Handy–Bessis bounds for a superconducting island with Josephson energy −6 cos φ + 0.6 cos 2φ − 3 cos 3φ

A superconducting island has H = 4n² + V in units of its charging energy e²/2C, with V = −6 cos φ + 0.6 cos 2φ − 3 cos 3φ. The phase φ has period 2π, and n = −i d/dφ counts Cooper pairs, with no cut-off. V has a local minimum of −8.40 at φ = 0; local minima of −1.09 at φ ≈ ±1.83; local maxima of 0.0898 at φ ≈ ±1.24; a local maximum of 9.60 at φ = π. Bound the lowest level, E₀.

Bounds, including derived ones, are rounded outwards (lower ones down, upper ones up). Widths come from the printed numbers.

The lowest state has no node, so cₜ = ∫ψ cos tφ dφ are the moments of a positive measure. For a test function h, (H − E)h = R with
  R = −4h″ + (−6 cos φ + 0.6 cos 2φ − 3 cos 3φ − E)h.
At E = E₀, ∫Rψ dφ = 0. Taking h = cos tφ gives
  −1.5cₜ₊₃ + 0.3cₜ₊₂ − 3cₜ₊₁ + [4t² − E]cₜ − 3cₜ₋₁ + 0.3cₜ₋₂ − 1.5cₜ₋₃ = 0
With c₀ = 1, in terms of E, c₁ and c₂,
  c₃ = (−5E − 30c₁ + 3c₂)/15
  c₄ = (−150 − 5E + 185c₁ − 50Ec₁ − 222c₂)/75
  c₅ = (−75 + 245E + 560c₁ − 50Ec₁ + 3628c₂ − 250Ec₂)/375
  c₆ = (16650 − 43515E + 1250E² − 294945c₁ + 14850Ec₁ + 59934c₂ − 1500Ec₂)/5625
  c₇ = (−2372100 − 104015E + 2500E² + 2665430c₁ − 823900Ec₁ + 12500E²c₁ − 4041891c₂ + 91500Ec₂)/28125

Their Toeplitz matrix must be positive. Where that fails, some h has R > 0, which the integral above forbids at E₀. At E = −4,
  h = 9 + 5 cos φ + cos 2φ + cos 3φ
  h″ = −5 cos φ − 4 cos 2φ − 9 cos 3φ
  R = 19.8 − 16.7 cos φ − 0.1 cos 2φ + 11.5 cos 3φ − 10.2 cos 4φ − 1.2 cos 5φ − 1.5 cos 6φ
R is positive, with minimum 0.50 at φ ≈ ±1.22. As h > 0 too, the local energy E + R/h exceeds E, and E₀ > −4 (Barta).
At E = −2.953,
  h = 4473 + 4284 cos φ + 938 cos 2φ + 392 cos 3φ + 110 cos 4φ + 16 cos 5φ + 4 cos 6φ + cos 7φ
  h″ = −4284 cos φ − 3752 cos 2φ − 3528 cos 3φ − 1760 cos 4φ − 400 cos 5φ − 144 cos 6φ − 49 cos 7φ
  R = 50.169 − 34.548 cos φ + 16.714 cos 2φ − 9.424 cos 3φ − 4.07 cos 4φ + 16.148 cos 5φ − 18.188 cos 6φ + 26.753 cos 7φ − 25.8 cos 8φ − 5.7 cos 9φ − 1.5 cos 10φ
R is positive, with minimum 7.0 at φ ≈ ±0.689. Also h > 0, so E₀ > −2.953.
At E = −1,
  h = −10 − 15 cos φ − 4 cos 2φ − cos 3φ
  h″ = 15 cos φ + 16 cos 2φ + 9 cos 3φ
  R = 35.3 − 1.8 cos φ − 3.5 cos 2φ + 0.5 cos 3φ + 24.3 cos 4φ + 5.7 cos 5φ + 1.5 cos 6φ
R is positive, with minimum 4.0 at φ ≈ ±0.715. Here h changes sign at φ ≈ ±2.38. Kept only where h < 0, so that hR < 0, the test function is a trial state of energy below E, so E₀ < −1.
At E = −2.942,
  h = −4445 − 4276 cos φ − 936 cos 2φ − 390 cos 3φ − 110 cos 4φ − 16 cos 5φ − 4 cos 6φ − cos 7φ
  h″ = 4276 cos φ + 3744 cos 2φ + 3510 cos 3φ + 1760 cos 4φ + 400 cos 5φ + 144 cos 6φ + 49 cos 7φ
  R = 55.01 − 36.792 cos φ + 6.288 cos 2φ + 4.02 cos 3φ − 12.12 cos 4φ − 18.372 cos 5φ + 15.232 cos 6φ − 26.742 cos 7φ + 25.8 cos 8φ + 5.7 cos 9φ + 1.5 cos 10φ
R is positive, with minimum 5.6 at φ ≈ ±0.268. Here h < 0, so the local energy E + R/h is below E, and E₀ < −2.942.
The table has the best bounds found as more moments are used, each with an exactly checked h. Diagonalization guides the search for E. The interval's width is relative to the first excitation energy, E₁ − E₀ ≈ 6.43.

moments up to | largest parity block | E₀ | width | seconds
harmonic 4 | 3 | [−6.7, 0.9] | 1.2 | 0.04
harmonic 6 | 4 | [−3.9, −1.6] | 0.36 | 0.04
harmonic 8 | 5 | [−3.04, −2.85] | 0.030 | 0.05
harmonic 10 | 6 | [−2.9515, −2.9440] | 0.0012 | 0.06
harmonic 12 | 7 | [−2.94792, −2.94757] | 5.4×10⁻⁵ | 0.07
harmonic 14 | 8 | [−2.9477517, −2.9477439] | 1.2×10⁻⁶ | 0.08
harmonic 16 | 9 | [−2.94774788, −2.94774775] | 2.0×10⁻⁸ | 0.1

Perturbation theory about the free island multiplies its lowest state by 1 + h₁ + h₂ + …, with
  h₁ = (360 cos φ − 9 cos 2φ + 20 cos 3φ)/240
  h₂ = (−370800 cos φ + 1008000 cos 2φ − 36000 cos 3φ + 90405 cos 4φ − 1872 cos 5φ + 2000 cos 6φ)/2304000
Its partial sums, of the terms as rounded, compare with the best bounds on E₀ as follows.

order | energy term | sum | (sum − nearer bound)/(E₁ − E₀)
0 and 1 | 0 | 0 | 0.46
2 | −3709/800 ≈ −4.636 | −4.636 | −0.26
3 | 51/80 ≈ 0.638 | −3.998 | −0.16
4 | ≈ 3.598 | −0.400 | 0.40
5 | ≈ −1.562 | −1.962 | 0.15
6 | ≈ −6.392 | −8.354 | −0.84

Let E* be the lowest level for V = −6 cos φ + 0.6 cos 2φ − 1.5 cos 3φ. With test functions h,
  R = −4h″ + (−6 cos φ + 0.6 cos 2φ − 1.5 cos 3φ − E)h
  −0.75cₜ₊₃ + 0.3cₜ₊₂ − 3cₜ₊₁ + [4t² − E]cₜ − 3cₜ₋₁ + 0.3cₜ₋₂ − 0.75cₜ₋₃ = 0
  c₃ = (−10E − 60c₁ + 6c₂)/15
  c₄ = (−300 − 20E + 310c₁ − 100Ec₁ − 363c₂)/75
  c₅ = (−450 + 960E + 4745c₁ − 200Ec₁ + 6674c₂ − 500Ec₂)/375
At E = −2.82,
  h = 832 + 770 cos φ + 133 cos 2φ + 37 cos 3φ + 10 cos 4φ + cos 5φ
  h″ = −770 cos φ − 532 cos 2φ − 333 cos 3φ − 160 cos 4φ − 25 cos 5φ
  R = 48.39 − 4.75 cos φ + 6.01 cos 2φ − 9.36 cos 3φ + 16.6 cos 4φ − 15.83 cos 5φ − 27.75 cos 6φ − 7.2 cos 7φ − 0.75 cos 8φ
R is positive, with minimum 4.8 at φ ≈ ±1.03. Also h > 0, so E* > −2.82.
At E = −2.75,
  h = −595 − 560 cos φ − 97 cos 2φ − 27 cos 3φ − 7 cos 4φ − cos 5φ
  h″ = 560 cos φ + 388 cos 2φ + 243 cos 3φ + 112 cos 4φ + 25 cos 5φ
  R = 34.9 − 17.1 cos φ + 3.9 cos 2φ − 10.05 cos 3φ + 7.65 cos 4φ − 17.1 cos 5φ + 21.15 cos 6φ + 4.95 cos 7φ + 0.75 cos 8φ
R is positive, with minimum 3.8 at φ ≈ ±0.428. Here h < 0, so the local energy E + R/h is below E, and E* < −2.75.
Moments up to harmonic 16 put E* in [−2.78129957, −2.78129955], and E* − E₀ in [0.16644818, 0.16644833].